Frustrating spins 1/2 on a 7-site fragment of the face-centred cubic lattice

All 7 sites have spin s = 1/2. H = Σ J Sᵢ·Sⱼ over 10 bonds:
J = 1 on 1–2, 1–3, 2–4, 2–7, 3–4, 3–7, 4–5, 4–6
J = x on 1–4, 4–7
As x rises from 0, bound the first point x* at which the ground state's total spin changes.

Bounds are rounded outwards (lower ones down, upper ones up), and the intercepts and slopes of the states' lines are rounded up.

Write H = A + xB. For x ≤ 0, Lieb–Mattis applies to the sublattices {1,4,7} and {2,3,5,6}, of spins 3×1/2 = 3/2 and 4×1/2 = 2, so S = 1/2. Let E be the lowest energy with S = 1/2, and F that of the other 3 sectors. Certified diagonalization (<0.1 s) gives, at x = 0:
S | multiplets | energy ≥ | slope ⟨B⟩ ≤
1/2 | 14 | −3.257 | 0.395
3/2 | 14 | −2.552 | 0.331
5/2 | 6 | −0.841 | 0.294
7/2 | 1 | 1.999 | 0.501

Split B into solvable pieces, with S(…) summing spins:
  S₄·S(1,7) ≥ −(1/2)×(1 + 1) = −1
So B ≥ −1. By Weyl, F ≥ −2.552 − x while E's state at x = 0 gives E ≤ −3.256 + 0.395x, so x* ≥ 0.704/1.395 ≥ 0.504.

E and F are concave, so they lie above their chords and below their states' lines ⟨A⟩ + x⟨B⟩. The spin holds while one of E's lines is under F's chords, and has changed once one of F's lines is under E's chords.
x = 2: E ≥ −3.43 with line −1.923 − 0.753x, and F ≥ −3.19 (S = 3/2) with line −1.459 − 0.864x.
  −3.256 + 0.395x minus F's chord is −0.704 at 0 and 0.724 at 2, so x* ≥ 2×0.704/1.428 ≥ 0.98.
x = 1: E ≥ −3.001 with line −2.999 + 0.001x, and F ≥ −2.501 (S = 3/2) with line −2.124 − 0.374x.
  [0, 1] is safe: at worst, where two of E's lines meet at 0.257/0.394, −2.998 < −2.519.
  [1, 2] is safe: at worst, where two of E's lines meet at 1.076/0.754, −2.997 < −2.796.

So S = 1/2 for every x up to 2, and x* is larger, if it exists. Classical spins start to cant near 0.667. Further diagonalization finds a ground state with S = 1/2 at x = 3, 5 and 10.